Closed-walk bounds for the Γ-matrix Kitaev model on the honeycomb lattice with centred hexagons, K = (3, 1)

Eight-level systems, each with seven anticommuting Hermitian matrices Γ that square to 1, sit on the infinite honeycomb lattice with centred hexagons. Its 2D cell has three sites (A1, A2, B), and A2(0,1) is A2 shifted by (0,1) cells. Each cell's nine bonds form two symmetry classes:
class 1, K₁ = 3: A1–A2, A1–A2(0,1), A1–A2(−1,1) (making a connected net)
class 2, K₂ = 1: A1–B, A1–B(−1,0), A1–B(−1,1), A2–B, A2–B(−1,0), A2–B(0,−1) (spokes, making a connected net)
A site uses a different Γ for each of its bonds in H = Σ K ΓᵢΓⱼ. Bound the ground-state energy per site, e, without assuming a flux sector.

Bounds are rounded outwards (lower ones down, upper ones up). Gaps come from the printed bounds.

Kitaev's mapping turns H into free Majorana fermions with conserved bond signs uᵢⱼ = −uⱼᵢ = ±1. For the best signs, e = −⟨|ε|⟩/2, averaged over the eigenvalues ε of Mᵢⱼ = iKuᵢⱼ. Row sums show |ε| ≤ 12. The moments μₙ = ⟨εⁿ⟩ count closed walks, and odd loops cancel against their reverses. Let w₁, w₂ be the mean product of iu around these loops, from −1 (π flux) to 1:
w₁: A1–A2–B–A2(0,1), six squares a cell
w₂: A1–B–A2–B(−1,0), three squares a cell
With ΣK² = 30 at A1 and 6 at B,
  μ₂ = 22
  μ₄ = 1058 + 144w₁ + 8w₂
  μ₆ = 60128 + 16200w₁ + 708w₂ + 5972v
where −1 ≤ v ≤ 1 averages the 45 further loops a cell that 6 steps can trace.

Cauchy–Schwarz gives e ≥ −√μ₂/2 ≥ −2.3453. An even polynomial that touches t = |ε| from above at 3 and 8 uses more:
  83520 + 13465t² − 170t⁴ + t⁶ − 63888t = (t − 3)²(t − 8)²(145 + 22t + t²) ≥ 0.
Averaging gives 63888⟨|ε|⟩ ≤ 260018 − 8280w₁ − 652w₂ + 5972v, which is at most 274922, at w₁ = −1, w₂ = −1 and v = 1. So e ≥ −137461/63888 > −2.1516.

For a trial sector, take u = 1 along each bond as listed, but −1 on A1–A2(0,1), A1–A2(−1,1), A1–B, A2–B(0,−1), A1(0,1)–A2(0,2) and A2(0,1)–B(0,1), repeated by (1,0) and (1,−2). Then w₁ = −1 and w₂ = −1, and this sector has μ₄ = 906 and μ₆ = 43344. Hölder's inequality gives e ≤ −√(μ₂³/μ₄)/2 ≤ −1.7141, and polynomials under |ε| of degree 8 and 60 give −1.9459 and −2.0447. An uncertified band sum is −2.0448.

Any even polynomial above |ε| on [0, 12] bounds e from below once every loop is given its worst flux. A linear program picks one of each degree, and Sturm's theorem checks it. The last two columns describe the uncertified optimum, and like the gap they use the loop relations.
degree | loop types | e ≥ | with loop relations | relative gap to −2.0447 | touches at t | w₁, w₂
2 | 0 | −2.3453 | −2.3453 | 15% | 4.7 | –
4 | 2 | −2.2591 | −2.2591 | 10% | 4.3, 12.0 | −1, −1
6 | 10 | −2.1481 | −2.0877 | 2.1% | 2.7, 7.4 | −0.71, −0.71
8 | 61 | −2.1428 | −2.0789 | 1.7% | 2.5, 7.0, 12.0 | −1, −1
The 947 loop relations at degree 8 are among the linear inequalities that follow when two loops' signs fix that of a third.

The best lower bound is the table's entry for degree 8 with loop relations, from a separate polynomial that isn't printed. So −2.0789 ≤ e ≤ −2.0447. At degree 8 with the loop relations, w₁ ≥ 0.02 would force e ≥ −2.0441, so over 49% of those squares have π flux. The 0.0342 between the bounds is too wide for this energy argument to fix the sign of w₁ or w₂.